A rotating quantum dot: 7 spin-polarized electrons with angular momentum 22 at coupling 4

In the 2D continuum and in oscillator units, 7 spin-polarized electrons have H = Σ (pᵢ² + rᵢ²)/2 + Σ 4/rᵢⱼ, with 21 pairs. Bound the lowest energy E with total angular momentum 22.

Final and intermediate bounds are rounded outwards (lower ones down, upper ones up), with their coefficients rounded in the safe direction. Gaps come from the printed bounds.

1. No repulsion. Angular momentum 22 takes at least 22 quanta, so E ≥ 22 + 7 = 29.

2. A tangent. 1/r is convex in r², so 1/r ≥ 3/(2d) − r²/(2d³) for any d > 0, which leaves a solvable oscillator. The sum of rᵢⱼ² is the particle number times the sum of squared distances from the centre of mass, so only the relative modes soften, to a frequency Ω. Here Ω² = 1 − 28/d³ and the constant is 126/d. The 22 quanta cost 1 each in the centre of mass and Ω < 1 otherwise, so with zero-point motion the oscillators give at least 1 + 28Ω. At and near the optimized d:
d = 3.3: Ω = √(1 − 28/3.3³) ≥ 0.4699 and E ≥ 1 + 28·0.4699 + 126/3.3 ≥ 52.33
d = 3.7: Ω = √(1 − 28/3.7³) ≥ 0.6687 and E ≥ 1 + 28·0.6687 + 126/3.7 ≥ 53.77
d = 4.6: Ω = √(1 − 28/4.6³) ≥ 0.8440 and E ≥ 1 + 28·0.8440 + 126/4.6 ≥ 52.02

3. A determinant. Fill the unit oscillator's orbitals, labelled by right and left circular quanta: (0,0) (1,0) (2,0) (3,0) (4,0) (5,0) (7,0) for all spins parallel. The pair distribution follows from the form factors ⟨a|e^(ik·r)|b⟩, quoted without e^(−x/2), where x = k²/2. Each mode contributes the Laguerre polynomial Lₙ(y) on the diagonal, and the squared modulus (m!/n!)y^(n−m)[Lₘ^(n−m)(y)]² between m < n quanta, with y = x/2.
The diagonal form factors sum to 7 − 11x + 41x²/8 − 25x³/24 + 41x⁴/384 − 11x⁵/1920 + 7x⁶/46080 − x⁷/645120, whose square is 49 − 154x + 771x²/4 − 382x³/3 + 4865x⁴/96 − 13.10625x⁵ + 3323x⁶/1440 − 13111x⁷/46080 + 128647x⁸/5160960 − 3011x⁹/1935360 + 21209x¹⁰/309657600 − 1283x¹¹/619315200 + 607x¹²/14863564800 − x¹³/2123366400 + x¹⁴/416179814400.
Exchange removes the sum of all squared moduli, 7 − 7x + 53x²/2 − 237x³/8 + 1141x⁴/64 − 2419x⁵/384 + 32441x⁶/23040 − 1913x⁷/9216 + 106849x⁸/5160960 − 21869x⁹/15482880 + 10181x¹⁰/154828800 − 47x¹¹/22937600 + 607x¹²/14863564800 − x¹³/2123366400 + x¹⁴/416179814400.
Halving the rest, Σ⟨e^(ik·rᵢⱼ)⟩ = (21 − 147x/2 + 665x²/8 − 2345x³/48 + 6307x⁴/384 − 13069x⁵/3840 + 2303x⁶/5120 − 197x⁷/5120 + 173x⁸/81920 − 317x⁹/4423680 + 121x¹⁰/88473600 − x¹¹/88473600)e^(−x). By Fourier transformation, xʲe^(−x) adds to ⟨rˢ⟩ the Gaussian's value times (−s/2)(1 − s/2)…(j − 1 − s/2).
In Σ⟨1/rᵢⱼ⟩ the powers of x count as 1, 1/2, 3/4, 15/8, … times √(π/2), which gives (21 − 147/4 + 1995/32 − 11725/128 + 220745/2048 − 823347/8192 + 4787937/65536 − 5324319/131072 + 70135065/4194304 − 80915835/16777216 + 117366249/134217728 − 20369349/268435456)·√(π/2) ≤ 9.2815.
Its centre of mass isn't in the ground state, so the determinant is kept whole, with the oscillator energy 29, half of it kinetic.

4. The upper bound. Stretching that state by t gives ⟨H⟩ ≤ 29/(2t²) + 29t²/2 + 37.126/t. At t = 1.27, E ≤ 61.62.

Result: 53.77 ≤ E ≤ 61.62. The gap is 24.1% of the trial energy's rise above step 1, 32.62.

The single tangent and the same determinant at other couplings, with gaps relative to the upper bound's rise above 29:
Coupling 0.8: 34.370 ≤ 1 + 28·√(1 − 5.6/3.2³) + 25.2/3.2 ≤ E ≤ (29/2)(1.06² + 1/1.06²) + 7.4252/1.06 ≤ 36.203, a gap of 25.4%
Coupling 2.4: 44.435 ≤ 1 + 28·√(1 − 16.8/3.5³) + 75.6/3.5 ≤ E ≤ (29/2)(1.17² + 1/1.17²) + 22.2756/1.17 ≤ 49.481, a gap of 24.6%
Coupling 6: 64.66 ≤ 1 + 28·√(1 − 42/4³) + 189/4 ≤ E ≤ (29/2)(1.38² + 1/1.38²) + 55.689/1.38 ≤ 75.59, a gap of 23.5%
Coupling 10: 84.48 ≤ 1 + 28·√(1 − 70/4.5³) + 315/4.5 ≤ E ≤ (29/2)(1.57² + 1/1.57²) + 92.815/1.57 ≤ 100.75, a gap of 22.7%
Coupling 20: 126.99 ≤ 1 + 28·√(1 − 140/5.4³) + 630/5.4 ≤ E ≤ (29/2)(1.9² + 1/1.9²) + 185.63/1.9 ≤ 154.07, a gap of 21.7%

Second case. 7 electrons (6 up, 1 down) have H = Σ (pᵢ² + rᵢ²)/2 + Σ 4/rᵢⱼ, with 21 pairs.

1. No repulsion. As in the last case.

2. A tangent. As in the last case.

3. A determinant. Fill the unit oscillator's orbitals, labelled by right and left circular quanta: (0,0) (1,0) (2,0) (3,0) (4,0) (5,0) for spin up; (7,0) for spin down.
The diagonal form factors sum to 7 − 11x + 41x²/8 − 25x³/24 + 41x⁴/384 − 11x⁵/1920 + 7x⁶/46080 − x⁷/645120, whose square is 49 − 154x + 771x²/4 − 382x³/3 + 4865x⁴/96 − 13.10625x⁵ + 3323x⁶/1440 − 13111x⁷/46080 + 128647x⁸/5160960 − 3011x⁹/1935360 + 21209x¹⁰/309657600 − 1283x¹¹/619315200 + 607x¹²/14863564800 − x¹³/2123366400 + x¹⁴/416179814400.
Exchange removes the sum of all squared moduli, 6 + 15x²/4 − 5x³/2 + 35x⁴/32 − 17x⁵/64 + 151x⁶/3840 − 9x⁷/2560 + 23x⁸/122880 − x⁹/184320 + x¹⁰/14745600 (spin up) and 1 − 7x + 35x²/2 − 119x³/6 + 1169x⁴/96 − 2149x⁵/480 + 6041x⁶/5760 − 41x⁷/252 + 12601x⁸/737280 − 2713x⁹/2211840 + 331x¹⁰/5529600 − 43x¹¹/22118400 + 17x¹²/424673280 − x¹³/2123366400 + x¹⁴/416179814400 (spin down).
Halving the rest, Σ⟨e^(ik·rᵢⱼ)⟩ = (21 − 147x/2 + 343x²/4 − 105x³/2 + 1197x⁴/64 − 8029x⁵/1920 + 1561x⁶/2560 − 12721x⁷/215040 + 2193x⁸/573440 − 557x⁹/3440640 + 221x¹⁰/51609600 − 79x¹¹/1238630400 + x¹²/2477260800)e^(−x).
In Σ⟨1/rᵢⱼ⟩ the powers of x count as 1, 1/2, 3/4, 15/8, … times √(π/2), which gives (21 − 147/4 + 1029/16 − 1575/16 + 125685/1024 − 505827/4096 + 3245319/32768 − 16371927/262144 + 127007595/4194304 − 182799045/16777216 + 91869921/33554432 − 229882653/536870912 + 66927861/2147483648)·√(π/2) ≤ 9.6291.
Its centre of mass isn't in the ground state, so the determinant is kept whole, with the oscillator energy 29, half of it kinetic.

4. The upper bound. Stretching that state by t gives ⟨H⟩ ≤ 29/(2t²) + 29t²/2 + 38.517/t. At t = 1.28, E ≤ 62.70.

Result: 53.77 ≤ E ≤ 62.70. The gap is 26.5% of the trial energy's rise above step 1, 33.7.

The single tangent and the same determinant at other couplings, with gaps relative to the upper bound's rise above 29:
Coupling 0.8: 34.370 ≤ 1 + 28·√(1 − 5.6/3.2³) + 25.2/3.2 ≤ E ≤ (29/2)(1.06² + 1/1.06²) + 7.70328/1.06 ≤ 36.465, a gap of 28.1%
Coupling 2.4: 44.435 ≤ 1 + 28·√(1 − 16.8/3.5³) + 75.6/3.5 ≤ E ≤ (29/2)(1.18² + 1/1.18²) + 23.10984/1.18 ≤ 50.189, a gap of 27.2%
Coupling 6: 64.66 ≤ 1 + 28·√(1 − 42/4³) + 189/4 ≤ E ≤ (29/2)(1.4² + 1/1.4²) + 57.7746/1.4 ≤ 77.09, a gap of 25.8%
Coupling 10: 84.48 ≤ 1 + 28·√(1 − 70/4.5³) + 315/4.5 ≤ E ≤ (29/2)(1.6² + 1/1.6²) + 96.291/1.6 ≤ 102.97, a gap of 25.0%
Coupling 20: 126.99 ≤ 1 + 28·√(1 − 140/5.4³) + 630/5.4 ≤ E ≤ (29/2)(1.9² + 1/1.9²) + 192.582/1.9 ≤ 157.73, a gap of 23.9%

Those upper bounds use this case's own determinant. H doesn't involve spin, so every level of the more polarized first case also occurs here, and its upper bounds carry over. At coupling 4 that improves 62.70 to E ≤ 61.62.